Boundary terms in a cluster bound for the Kondo lattice model on the cross-linked ladder at n = 5/6

Spin-½ electrons move on an infinite one-dimensional lattice with sites A and B in each cell. Each site i also has a localized spin ½, labelled i′. Each cell's bonds, with the far end's cell offset in brackets, are of three types:
  α (legs): A–A(1), B–B(1), with t = 1
  β (rungs): A–B, with t = 0.7
  γ (diagonals): A–B(1), B–A(1), with t = 0.25
Each site has five bonds.

  H = −Σ_bonds t T_ij + Σ_sites J_K S_i·S_i′,

with T_ij = Σ_σ (c†_iσ c_jσ + h.c.), n_i = n_i↑ + n_i↓ and S_i the spin at i. Here J_K = 3. There are n = 5/6 electrons per site, or 5/3 per cell, and e is the ground-state energy per site.

Take the cluster A0 A1 B1 A2, with sites numbered 1 to 4 in that order. Sites are named by position, so B1 is site B of cell 1. Which equalities between the means of equivalent operators raise its lower bound on e most, once the weights of H's own terms are optimized?

Bounds are rounded outwards (lower ones down, upper ones up). Gaps and percentages come from the printed numbers.

Averaging a ground state over the lattice's symmetries keeps its energy and gives equivalent terms equal means. All sites are equivalent. So if a cluster operator h has the same total coefficient, for each type of term, as one cell of H − μ Σ n_i, then 2e − (5/3)μ = ⟨h⟩, which is at least the lowest level λ of h over all sectors of particle number and Sᶻ. Each bound has its own best μ, and a cluster's means refer to a mixture of the lowest states of h with the right density. The cluster has the bonds α 12 24, β 23, γ 13 34. Equal weights give
  h = −(T_12 + T_24) − 0.7 T_23 − 0.25(T_13 + T_34) + 1.5(S_1·S_1′ + S_2·S_2′ + S_3·S_3′ + S_4·S_4′) − μ[0.5(n_1 + n_2 + n_3 + n_4)],
and e ≥ −2.6508 at μ ≈ −1.22. The largest sector has 346 states. Some of the means that should agree are (uncertified)
  S_1·S_1′ −0.525, S_2·S_2′ −0.236, S_3·S_3′ −0.578;
  n_1 0.849, n_2 0.764, n_3 0.872.
The optimized weights, at μ = −1.19, round to
  h = −2(T_12 + T_24)/2 − 0.7 T_23 − 0.5(T_13 + T_34)/2 + 1.89(S_1·S_1′ + S_4·S_4′)/2 + 3.59 S_2·S_2′ + 0.52 S_3·S_3′ + 0.91(n_1 + n_4)/2 + 1.37 n_2 + 0.1 n_3.
With 0, 1, 2, … electrons the lowest levels are about 0.00, −2.38, −2.91, −3.060, −3.059, −2.46, −1.27, 0.14, 4.76. The proved minimum gives e ≥ [−3.0603 − 1.19 × 5/3]/2 ≥ −2.5219. A separate certificate, not shown, has less rounded coefficients, and its own minimum over all particle numbers gives −2.5217.

Upper bounds come from trial states. Uncorrelated sites, filled at random so as to minimize just the on-site terms, have energy −1.875. A Fermi sea among frozen local spins in a quadrupled cell (a net spin of 0.08 per site, densities that differ by up to 0.35 on equivalent sites) gives e ≤ −1.5171. Matrix-product states of bond dimension 16, 40 and 100 give e ≤ −2.2605, −2.2975 and −2.3060. A gap is the distance from a lower bound to −2.3060, relative to the energy −1.875 + 2.3060 = 0.4310 gained over the uncorrelated sites.

If operators F and G are equivalent in the lattice, a multiple of F − G may be added to h, and the best one forces ⟨F⟩ = ⟨G⟩. Below, operators are averaged over the permutations generated by (1 4). We write d_i = n_i↑ n_i↓, X_ij = Σ_σ (c†_iσ c_jσ + h.c.) n_i,−σ and S_ij = ½ c†_i σ c_j + h.c. (σ being the Pauli matrices). For the five types of operator whose means disagree most, among simple ones on up to three orbitals, imposing just the most violated relation gives
  S_1′·S_12 − S_2′·S_12, with mean 0.175: e ≥ −2.4857;
  S_3′·S_23 − S_2′·S_23, with mean 0.096: e ≥ −2.5185;
  X_12 − X_21, with mean 0.092: e ≥ −2.4950;
  n_1 S_2·S_2′ − n_2 S_1·S_1′, with mean 0.046: e ≥ −2.4895;
  X_32 − X_23, with mean 0.046: e ≥ −2.5200.
Each step below makes such trials and keeps the best, reoptimizing all coefficients. An arrow is a translation, and ~ another symmetry.
step | F | G | their sites | ⟨F⟩, ⟨G⟩ before | both after | lower bound | its rise as a share of the starting gap
1 | S_1′·S_12 | S_2′·S_12 | A0 A1 ~ A1 A0 | 0.022, −0.153 | −0.096 | −2.4857 | 17%
2 | S_1′·S_13 | S_3′·S_13 | A0 B1 ~ B1 A0 | 0.070, −0.159 | −0.005 | −2.4712 | 6.7%
3 | S_1·S_2′ | S_1′·S_2 | A0 A1 ~ A0 A1 | 0.050, 0.015 | 0.011 | −2.4667 | 2.1%
4 | n_1 S_3·S_3′ | n_3 S_1·S_1′ | A0 B1 ~ B1 A0 | −0.385, −0.413 | −0.391 | −2.4630 | 1.7%
5 | S_3′·S_23 | S_2′·S_23 | B1 A1 ~ A1 B1 | 0.083, −0.019 | 0.026 | −2.4600 | 1.4%
6 | n_1 S_2·S_2′ | n_2 S_1·S_1′ | A0 A1 ~ A1 A0 | −0.382, −0.392 | −0.386 | −2.4581 | 0.9%
7 | n_2 S_2′·S_3 | n_3 S_2·S_3′ | A1 B1 ~ B1 A1 | 0.016, 0.006 | 0.008 | −2.4575 | 0.3%
8 | d_3 | d_1 | B1 ~ A0 | 0.062, 0.057 | 0.060 | −2.4573 | 0.1%
9 | X_32 | X_23 | B1 A1 ~ A1 B1 | 0.217, 0.210 | 0.212 | −2.4572 | 0.05%

Optimizing the weights of H's terms imposes 4 relations and gives −2.5217. Whole families (on any orbitals, primed or not) add to that:
family | more relations | lower bound | share of that gap closed
+ S_k·S_ij | 3 | −2.4672 | 25%
+ n_k S_i·S_j | 9 | −2.4686 | 25%
+ d_k S_i·S_j | 9 | −2.4804 | 19%
+ X_ij | 3 | −2.4894 | 15%
+ n_i d_j | 3 | −2.5085 | 6.1%
+ S_i·S_j | 3 | −2.5193 | 1.1%
+ d_i | 2 | −2.5210 | 0.3%
+ the families on up to two orbitals together | 11 | −2.4764 | 21%
+ the families on up to three orbitals together | 32 | −2.4543 | 31%
The single families' largest mismatches at the optimized weights are S_1′·S_12 0.022 against S_2′·S_12 −0.153; n_1 S_2·S_2′ −0.381 against n_2 S_1·S_1′ −0.427; d_1 S_2·S_2′ −0.002 against d_2 S_1·S_1′ −0.019; X_12 0.300 against X_21 0.208; n_1 d_2 0.026 against n_2 d_1 0.009; S_1′·S_3 −0.012 against S_1·S_3′ −0.029; d_3 0.057 against d_2 0.053.
The last row took 0.8 s from a warm start, and the nine chosen relations reach 96% of its gain over their starting point.

The gap 0.1483 of the best bound splits among the terms of H by the difference of their uncertified means:
term | coefficient per site | mean in the bound | in the best trial state | part of the gap
S_i·S_i′ | 3 | −0.489 | −0.544 | −0.165
T_ij on α bonds | −1 | 0.680 | 0.522 | 0.158
T_ij on β bonds | −0.35 | 0.495 | 0.391 | 0.036
T_ij on γ bonds | −0.25 | 0.542 | 0.066 | 0.119

Result: −2.4543 ≤ e ≤ −2.3060, a gap of 34%. The lower bound comes from adding the families on up to three orbitals together, by a separate certificate that is not shown.